The Neumann gap of a polyomino of 23 squares

· · · · A B · · ·
· · · · · C D · ·
· E F · G H I J ·
K L M N O P Q R S
T U · · V W · · ·

With ∂ψ/∂n = 0 on the boundary of these 23 unit squares, the continuum −∇² has λ₁ = 0. Bound λ₂. Does the Payne–Weinberger bound for convex regions survive?

Bounds are rounded outwards (lower ones down, upper ones up). Widths and ratios come from the printed bounds.

Let m be the mean of ψ on a square. Over adjacent pairs, Σ(m − m′)² ≤ ∫|∇ψ|², and the variance within the squares is at most ∫|∇ψ|²/π². Adding the variances between and within them gives 1/λ₂ ≤ 1/a + 1/π², where a is the gap of the squares' graph Laplacian.

Dropping DI, EL, HP, IQ, JR, TU and VW leaves a tree. Join every pair of squares by its path. By Cauchy–Schwarz, 23/a is at most the largest total length of the paths through one link.

link | smaller side | sizes | each side's summed distances to it | total length
GO | ABCDGHIJ | 8, 15 | 18, 39 | 8×15 + 15×18 + 8×39 = 702
NO | EFKLMNTU | 8, 15 | 18, 39 | 8×15 + 15×18 + 8×39 = 702
GH | ABCDHIJ | 7, 16 | 11, 54 | 7×16 + 16×11 + 7×54 = 666
MN | EFKLMTU | 7, 16 | 11, 54 | 7×16 + 16×11 + 7×54 = 666
OP | PQRSW | 5, 18 | 7, 53 | 5×18 + 18×7 + 5×53 = 481
CH | ABCD | 4, 19 | 4, 73 | 4×19 + 19×4 + 4×73 = 444
LM | KLTU | 4, 19 | 4, 73 | 4×19 + 19×4 + 4×73 = 444
PQ | QRS | 3, 20 | 3, 72 | 3×20 + 20×3 + 3×72 = 336
BC | AB | 2, 21 | 1, 93 | 2×21 + 21×1 + 2×93 = 249
KL | KT | 2, 21 | 1, 93 | 2×21 + 21×1 + 2×93 = 249
QR | RS | 2, 21 | 1, 92 | 2×21 + 21×1 + 2×92 = 247
FM | EF | 2, 21 | 1, 78 | 2×21 + 21×1 + 2×78 = 219
HI | IJ | 2, 21 | 1, 78 | 2×21 + 21×1 + 2×78 = 219
AB | A | 1, 22 | 0, 114 | 22 + 114 = 136
KT | T | 1, 22 | 0, 114 | 22 + 114 = 136
RS | S | 1, 22 | 0, 113 | 22 + 113 = 135
EF | E | 1, 22 | 0, 99 | 22 + 99 = 121
IJ | J | 1, 22 | 0, 99 | 22 + 99 = 121
CD | D | 1, 22 | 0, 95 | 22 + 95 = 117
LU | U | 1, 22 | 0, 95 | 22 + 95 = 117
PW | W | 1, 22 | 0, 77 | 22 + 77 = 99
OV | V | 1, 22 | 0, 64 | 22 + 64 = 86

So a ≥ 23/702 and λ₂ ≥ 0.0326. The full Laplacian has the diagonal (1, 2, 3, 2, 2, 2, 2, 4, 4, 2, 2, 4, 3, 2, 4, 4, 3, 3, 1, 2, 2, 2, 2). With 0.0637 taken off it, the pivots are 0.936, 0.868, 1.78, 1.38, 1.94, 1.42, 1.94, 2.63, 2.46, 1.53, 1.94, 2.72, 1.55, 1.29, 2.50, 2.76, 1.76, 1.22, 0.115, 1.24, −0.230, 1.65, 0.0042. Only U's is negative, so a > 0.0637 and λ₂ ≥ 0.0632. From above, try a bilinear ψ with these corner values:

  ·   ·   ·   · −13 −13 −13   ·   ·   ·
  ·   ·   ·   · −13 −12 −11 −11   ·   ·
  ·  18  17  16  −6  −8 −10 −11 −12   ·
 22  20  17  12  −1  −6  −9 −11 −12 −13
 22  21  18  10   0  −5  −8 −11 −12 −13
 22  21  21   ·  −4  −5  −6   ·   ·   ·

Summed from A to W, ∫|∇ψ|² = (4 + 16 + 48 + 4 + 34 + 94 + 156 + 52 + 16 + 6 + 16 + 60 + 264 + 804 + 156 + 60 + 40 + 6 + 6 + 6 + 36 + 94 + 34)/6 = 1006/3, ∫ψ² = (5854 + 5410 + 3804 + 4162 + 11680 + 8692 + 1068 + 2476 + 3790 + 4764 + 16264 + 13026 + 7440 + 1392 + 402 + 1794 + 3442 + 4764 + 5628 + 16644 + 14778 + 484 + 1312)/36 = 69535/18 and ∫ψ = 1/2. Without its mean, ψ gives λ₂ ≤ 0.0869. On triangles of diameter h, Crouzeix–Raviart elements with Liu's correction, and conforming linear ones, give these lower and upper bounds:

h | edges | lower | upper | width/upper | time
1 | 155 | 0.0685 | 0.0874 | 22% | 10 ms
1/2 | 586 | 0.0734 | 0.0811 | 9.5% | 20 ms
1/4 | 2276 | 0.0756 | 0.0786 | 3.8% | 60 ms
1/8 | 8968 | 0.0764 | 0.0777 | 1.7% | 0.4 s (also bounding λ₃ to λ₆)

The farthest corners are 9 apart across and 2 in height. For a convex region, Payne and Weinberger would give λ₂ ≥ π²/85 = 0.116. Here that is false: it is 1.49 times the upper bound 0.0777, and the bilinear trial state already refutes it.